Weighted clusters for the spin-1/2 Heisenberg model in a field on the line graph of the sodalite net, J = (1, 1), h = 0.8

Spins 1/2 sit on the infinite line graph of the sodalite net (a site on each of its bonds, with two sites joined if those bonds meet). Its 3D cell has twelve sites (A1 to A12), and A6(1,0,0) is A6 shifted by (1,0,0) cells. Each cell's 36 bonds form two symmetry classes:
class 1, J₁ = 1: A1–A3, A1–A5, A1–A6, A1–A10, A2–A3, A2–A7, A2–A10, A2–A11, A3–A6(1,0,0), A3–A7(0,−1,0), A4–A7, A4–A8, A4–A9, A4–A11, A5–A9(0,−1,0), A5–A10(0,0,1), A5–A12, A6–A8(−1,−1,−1), A6–A12, A7–A8(0,0,−1), A8–A12, A9–A11(−1,0,0), A9–A12, A10–A11(−1,−1,−1) (making a connected net)
class 2, J₂ = 1: A1–A2, A1–A12, A2–A4, A3–A8(0,−1,−1), A3–A10, A4–A12, A5–A6, A5–A11(−1,−1,0), A6–A7(−1,−1,0), A7–A11, A8–A9, A9–A10(0,1,1) (making squares)
H = Σ J Sᵢ·Sⱼ − h Σ Sᶻᵢ counts each bond once, with h = 0.8 and ħ = 1. Bound the ground-state energy per site, e.

Bounds are rounded outwards (lower ones down, upper ones up), and a tiny safety margin can shift even round values. Gaps and percentages come from the printed numbers.

Let c₁, c₂ be the means of ⟨S·S⟩ over each class and m that of ⟨Sᶻ⟩ over the sites. Then e = 2c₁ + c₂ − 0.8 m. Let each bond take the field (2/15)|J| from each end. One bond splits by its total Sᶻ, with levels −0.75, 0.25, 7/60, 23/60. Term by term, e ≥ −3 × 0.75 = −2.2500.

Any state bounds e from above. These repeat a unit along the given cell vectors, perhaps with commuting or disjoint gates on top, so that interval arithmetic can evaluate them on the infinite lattice.
optimized unit | repeated by | e ≤
twelve unentangled spins | (1,0,0) (0,1,0) (0,0,1) | −0.29 + 10⁻⁶
twelve spins with 36 commuting gates exp(−iθSᶻSᶻ), one a bond, in local axes | (1,0,0) (0,1,0) (0,0,1) | −0.4584
two 12-site clusters | (1,1,0) (1,0,1) (0,1,1) | −0.4428
one 12-site cluster joined by two 4-site gates | (1,0,0) (0,1,0) (0,0,1) | −0.5025

For Anderson's cluster bound, spread one cell's total couplings, 24 for c₁, 12 for c₂ and −9.6 for m, over the matching terms in a cluster, to make an operator W. Averaged over its symmetry copies, ⟨W⟩ = 12e in the ground state, so e ≥ λ/12 for its lowest eigenvalue λ. The weights can be tuned, and other terms added with weights that cancel over equivalent places, since neither changes that average. These are six of 50 clusters tried with tuned weights, each the best trade-off of bound and simplicity in its size range, except V, picked as a weaker contrast:
I, a tetrahedron: A1, A2, A3, A10
II, A1 with its six neighbours: A1, A2, A12, A3, A5, A6, A10
III, A1 with its six neighbours and one further site: A1, A2, A12, A4, A3, A5, A6, A10
IV, a class-2 square with its eight neighbours: A1, A2, A4, A12, A3, A5, A6, A7, A8, A9, A10, A11
V, a tetrahedron with four of its twelve neighbours and four further sites: A1, A2, A3, A10, A4, A12, A8(0,−1,−1), A9(0,−1,−1), A8, A9, A4(0,−1,−1), A12(0,−1,−1)
VI, a triangle with nine of its ten neighbours and two further sites: A1, A2, A10, A3, A4, A12, A9, A6, A7, A5, A11, A8, A5(0,0,−1), A11(−1,−1,−1)

The table has certified lower bounds on e, with the number of free weights in brackets. The gap is from a row's best bound to the best trial state's energy, relative to that energy's magnitude, 0.5025.
cluster | sites | bonds by class | equal weights | tuned weights | added pair terms | added three-site terms | gap | seconds
I | 4 | 4+2 | −0.7501 | none free | none free | none free | 49% | <0.1
II | 7 | 8+4 | −0.6822 | −0.5997 (4) | −0.5972 (8) | −0.5947 (15) | 18% | 0.7
III | 8 | 8+6 | −0.8610 | −0.5997 (6) | −0.5967 (16) | −0.5942 (42) | 18% | 1
IV | 12 | 16+8 | −0.6552 | −0.5820 (2) | −0.5818 (4) | −0.5815 (7) | 16% | 3
V | 12 | 12+10 | −0.8775 | −0.7501 (6) | −0.7501 (16) | −0.7501 (53) | 49% | 3
VI | 14 | 18+9 | −0.6615 | −0.5786 (22) | −0.5777 (94) | not run | 15% | 37
On VI, tuned weights close 52% of the gap from −0.6615 and added pair terms 0.57%. The 8 sites of III beat the 12 of V by 0.1559.

Number the sites of IV from 1 to 12. Each row's terms share its weight evenly.
for | terms | equal weight | mean in a ground state of that W | tuned weight
c₁ | 1–5, 1–6, 1–7, 1–11, 2–5, 2–8, 2–11, 2–12, 3–8, 3–9, 3–10, 3–12, 4–6, 4–7, 4–9, 4–10 | 24 | −0.355 | 24
c₂ | 1–2, 1–4, 2–3, 3–4 | 6 | 0.127 | 8.47
c₂ | 5–11, 6–7, 8–12, 9–10 | 6 | 0.250 | 3.53
m | 1, 2, 3, 4 | −3.2 | −0.243 | −6.03
m | 5, 6, 7, 8, 9, 10, 11, 12 | −6.4 | 0.371 | −3.57
Equal weights let m be −0.243 on site 1 but 0.371 on the equivalent site 5. Tuning gives these two terms the weights −1.5 and −0.45, and both means become 0.058 in a mixture of the tuned W's lowest states. For total Sᶻ = −2, −1, 0, 1, 2, W's lowest levels are −6.8805, −6.9304, −6.9850, −6.9826, −6.9810, and no other sector goes below the least of them. With these rounded weights, interval Cholesky factorization proves W ≥ −6.9850, so e ≥ −0.5821. The table's −0.5820 comes from a separate certificate, with the weights tuned to seven decimals.

That optimum still tells apart operators that the lattice makes equivalent. Added terms equalize the set below, the best of up to four tried, using one of the two further free weights.
added terms | mean beforehand | weight
Sᶻ₁Sᶻ₂, Sᶻ₁Sᶻ₄, Sᶻ₂Sᶻ₃, Sᶻ₃Sᶻ₄ | −0.016 | −0.717
Sᶻ₅Sᶻ₁₁, Sᶻ₆Sᶻ₇, Sᶻ₈Sᶻ₁₂, Sᶻ₉Sᶻ₁₀ | −0.008 | 0.717
The five earlier weights are now 24, 8.552, 3.448, −5.809, −3.791. With this rounding, W ≥ −6.9808, so e ≥ −0.5818, a gain of 0.0003.

The best lower bound is the table's entry for VI with added pair terms, whose certificate isn't printed. So −0.5777 ≤ e ≤ −0.5025, which is 0.2125 to 0.2877 below the unentangled state's −0.29. Diagonalizing 12 sites with periods (1,0,0) (0,1,0) (0,0,1) gives an uncertified −0.5372.
uncertified mean | optimum of cluster VI | best trial state | difference × coefficient in e
c₁ | −0.2160 | −0.0303 | 0.3714
c₂ | −0.1057 | −0.4023 | −0.2966
m | 0.0500 | 0.0497 | 0.0002
The last column adds up to 0.0750, which differs from cluster VI's gap of 0.0752 owing to rounding.

Retuning cluster IV, without added terms, at other values of h gives these bounds, beside its uncertified means:
h | e ≥ | c₁ | c₂ | m
0.2 | −0.5632 | −0.20 | −0.17 | 0.01
0.4 | −0.5664 | −0.21 | −0.14 | 0.02
0.6 | −0.5724 | −0.23 | −0.10 | 0.04
1 | −0.5957 | −0.25 | −0.01 | 0.08
1.2 | −0.6130 | −0.26 | 0.03 | 0.09
1.6 | −0.6635 | −0.20 | −0.04 | 0.14
Used as a trial state at another h, the original ground state has energy e + (−m)(h − 0.8), which can't be below that row's bound. Since e ≤ −0.5025, h = 1.6 gives m ≤ (−0.6635 + 0.5025)/(−0.8) ≤ 0.202 and h = 0.2 gives m ≥ (−0.5632 + 0.5025)/0.6 ≥ −0.102.